Positive operators on three qubits: is (A + B)² ≥ A²?

X, Y, Z are Pauli matrices, and a string is a product of them. Show that A and B are nonnegative, and decide whether (A + B)² ≥ A², as it would be for numbers.
  (a) A = 8 + 4X₁ + 3Z₁X₂ − 4Y₁Y₃; B = 9 − 3Z₁ + 4X₂ + 4Y₂Y₃
  (b) A = 7 + 4X₁ + 3Z₁X₂ − 4Y₁Y₃; B = 4 + 2Z₁ − X₂ + Y₂Y₃
  (c) A = 6 + X₁ − 3Z₁X₂ − 4Y₁Y₃; B = 5 + 3Z₁ − X₂ + Y₂Y₃

Bounds are rounded outwards (lower ones down, upper ones up).

(a) A sum Σ aP of mutually anticommuting strings squares to Σ a², so it is at least −√(Σ a²). Splitting the terms into such groups,
  4X₁ + 3Z₁X₂ − 4Y₁Y₃ ≥ −√(16 + 9 + 16) = −√41
and A ≥ 8 − √41 ≥ 1.59. Likewise
  4X₂ + 4Y₂Y₃ ≥ −√(16 + 16) = −4√2
  −3Z₁ ≥ −3
and B ≥ 6 − 4√2 ≥ 0.34. If A and B commuted, that would settle it. But AB − BA = 24iY₁ + 24iZ₁Z₂Y₃ + 24iX₁Y₃.

Anticommuting pairs drop out of the symmetric product: AB + BA = 144 + 32X₁X₂ + 32X₁Y₂Y₃ + 72X₁ + 46X₂ − 24Z₁ + 54Z₁X₂ − 32Y₁X₂Y₃ − 32Y₁Y₂ − 72Y₁Y₃ + 64Y₂Y₃, and B² = 122 − 24Z₁X₂ − 24Z₁Y₂Y₃ − 54Z₁ + 72X₂ + 72Y₂Y₃. The question is whether M = (A + B)² − A² = AB + BA + B² = 266 + 2H is nonnegative, where H = 16X₁X₂ + 16X₁Y₂Y₃ + 36X₁ + 59X₂ − 39Z₁ + 15Z₁X₂ − 16Y₁X₂Y₃ − 16Y₁Y₂ − 36Y₁Y₃ + 68Y₂Y₃ − 12Z₁Y₂Y₃.

Take the state (unnormalized, with Z = 1 on ↑):
  4|↑↑↑⟩ + 3|↑↑↓⟩ − 5|↑↓↑⟩ − |↓↑↓⟩ + |↓↓↑⟩ + |↓↓↓⟩ on sites 1, 2 and 3, with ⟨X₁⟩ = −16/53, ⟨Z₁⟩ = 47/53, ⟨X₂⟩ = −42/53, ⟨X₁X₂⟩ = 14/53, ⟨Y₁Y₂⟩ = −14/53, ⟨Y₁Y₃⟩ = 18/53, ⟨Z₁X₂⟩ = −38/53, ⟨Y₂Y₃⟩ = −32/53, ⟨X₁Y₂Y₃⟩ = 8/53, ⟨Y₁X₂Y₃⟩ = −12/53, ⟨Z₁Y₂Y₃⟩ = −28/53
This gives ⟨H⟩ = 16·(14/53) + 16·(8/53) + 36·(−16/53) + 59·(−42/53) − 39·(47/53) + 15·(−38/53) − 16·(−12/53) − 16·(−14/53) − 36·(18/53) + 68·(−32/53) − 12·(−28/53) = −7177/53 ≤ −135.4150. Then ⟨M⟩ = 266 + 2·(−7177/53) = −256/53 ≤ −4.8301, so the inequality is false. M's least eigenvalue (uncertified) is about −5.767.

(b) Grouping the terms,
  4X₁ + 3Z₁X₂ − 4Y₁Y₃ ≥ −√(16 + 9 + 16) = −√41
and A ≥ 7 − √41 ≥ 0.59. Likewise
  −X₂ + Y₂Y₃ ≥ −√(1 + 1) = −√2
  2Z₁ ≥ −2
and B ≥ 2 − √2 ≥ 0.58. But AB − BA = −16iY₁ + 6iZ₁Z₂Y₃ − 16iX₁Y₃.

Now AB + BA = 56 − 8X₁X₂ + 8X₁Y₂Y₃ + 32X₁ − 2X₂ + 22Z₁ + 24Z₁X₂ + 8Y₁X₂Y₃ − 8Y₁Y₂ − 32Y₁Y₃ + 14Y₂Y₃, and B² = 22 − 4Z₁X₂ + 4Z₁Y₂Y₃ + 16Z₁ − 8X₂ + 8Y₂Y₃. The question is whether M = AB + BA + B² = 78 + 2H is nonnegative, where H = −4X₁X₂ + 4X₁Y₂Y₃ + 16X₁ − 5X₂ + 19Z₁ + 10Z₁X₂ + 4Y₁X₂Y₃ − 4Y₁Y₂ − 16Y₁Y₃ + 11Y₂Y₃ + 2Z₁Y₂Y₃.

Take the state:
  2|↑↑↑⟩ + |↑↓↑⟩ + |↑↓↓⟩ − 4|↓↑↑⟩ − 5|↓↑↓⟩ − |↓↓↑⟩ − 6|↓↓↓⟩ on sites 1, 2 and 3, with ⟨X₁⟩ = −5/14, ⟨Z₁⟩ = −6/7, ⟨X₂⟩ = 6/7, ⟨X₁X₂⟩ = −11/42, ⟨Y₁Y₂⟩ = −1/6, ⟨Y₁Y₃⟩ = 5/14, ⟨Z₁X₂⟩ = −16/21, ⟨Y₂Y₃⟩ = −1/2, ⟨X₁Y₂Y₃⟩ = 11/42, ⟨Y₁X₂Y₃⟩ = 13/42, ⟨Z₁Y₂Y₃⟩ = 17/42
This gives ⟨H⟩ = −4·(−11/42) + 4·(11/42) + 16·(−5/14) − 5·(6/7) + 19·(−6/7) + 10·(−16/21) + 4·(13/42) − 4·(−1/6) − 16·(5/14) + 11·(−1/2) + 2·(17/42) = −1693/42 ≤ −40.3095. Then ⟨M⟩ = 78 + 2·(−1693/42) = −55/21 ≤ −2.6190, so the inequality is false. M's least eigenvalue is about −2.839.

(c) Grouping the terms,
  X₁ − 3Z₁X₂ − 4Y₁Y₃ ≥ −√(1 + 9 + 16) = −√26
and A ≥ 6 − √26 ≥ 0.90. Likewise
  −X₂ + Y₂Y₃ ≥ −√(1 + 1) = −√2
  3Z₁ ≥ −3
and B ≥ 2 − √2 ≥ 0.58. But AB − BA = −6iY₁ − 6iZ₁Z₂Y₃ − 24iX₁Y₃.

Now AB + BA = 60 − 2X₁X₂ + 2X₁Y₂Y₃ + 10X₁ − 30X₂ + 42Z₁ − 30Z₁X₂ + 8Y₁X₂Y₃ − 8Y₁Y₂ − 40Y₁Y₃ + 12Y₂Y₃, and B² = 36 − 6Z₁X₂ + 6Z₁Y₂Y₃ + 30Z₁ − 10X₂ + 10Y₂Y₃. The question is whether M = AB + BA + B² = 96 + 2H is nonnegative, where H = −X₁X₂ + X₁Y₂Y₃ + 5X₁ − 20X₂ + 36Z₁ − 18Z₁X₂ + 4Y₁X₂Y₃ − 4Y₁Y₂ − 20Y₁Y₃ + 11Y₂Y₃ + 3Z₁Y₂Y₃.

Take the state:
  2|↑↑↑⟩ − |↑↑↓⟩ + 2|↑↓↑⟩ + |↑↓↓⟩ − 6|↓↑↑⟩ − 5|↓↑↓⟩ + 3|↓↓↑⟩ − 7|↓↓↓⟩ on sites 1, 2 and 3, with ⟨X₁⟩ = −16/129, ⟨Z₁⟩ = −109/129, ⟨X₂⟩ = 40/129, ⟨X₁X₂⟩ = −8/129, ⟨Y₁Y₂⟩ = −20/43, ⟨Y₁Y₃⟩ = 22/43, ⟨Z₁X₂⟩ = −28/129, ⟨Y₂Y₃⟩ = −122/129, ⟨X₁Y₂Y₃⟩ = 14/129, ⟨Y₁X₂Y₃⟩ = 10/43, ⟨Z₁Y₂Y₃⟩ = 106/129
This gives ⟨H⟩ = 8/129 + 14/129 + 5·(−16/129) − 20·(40/129) + 36·(−109/129) − 18·(−28/129) + 4·(10/43) − 4·(−20/43) − 20·(22/43) + 11·(−122/129) + 3·(106/129) = −6262/129 ≤ −48.5426. Then ⟨M⟩ = 96 + 2·(−6262/129) = −140/129 ≤ −1.0852, so the inequality is false. M's least eigenvalue is about −1.128.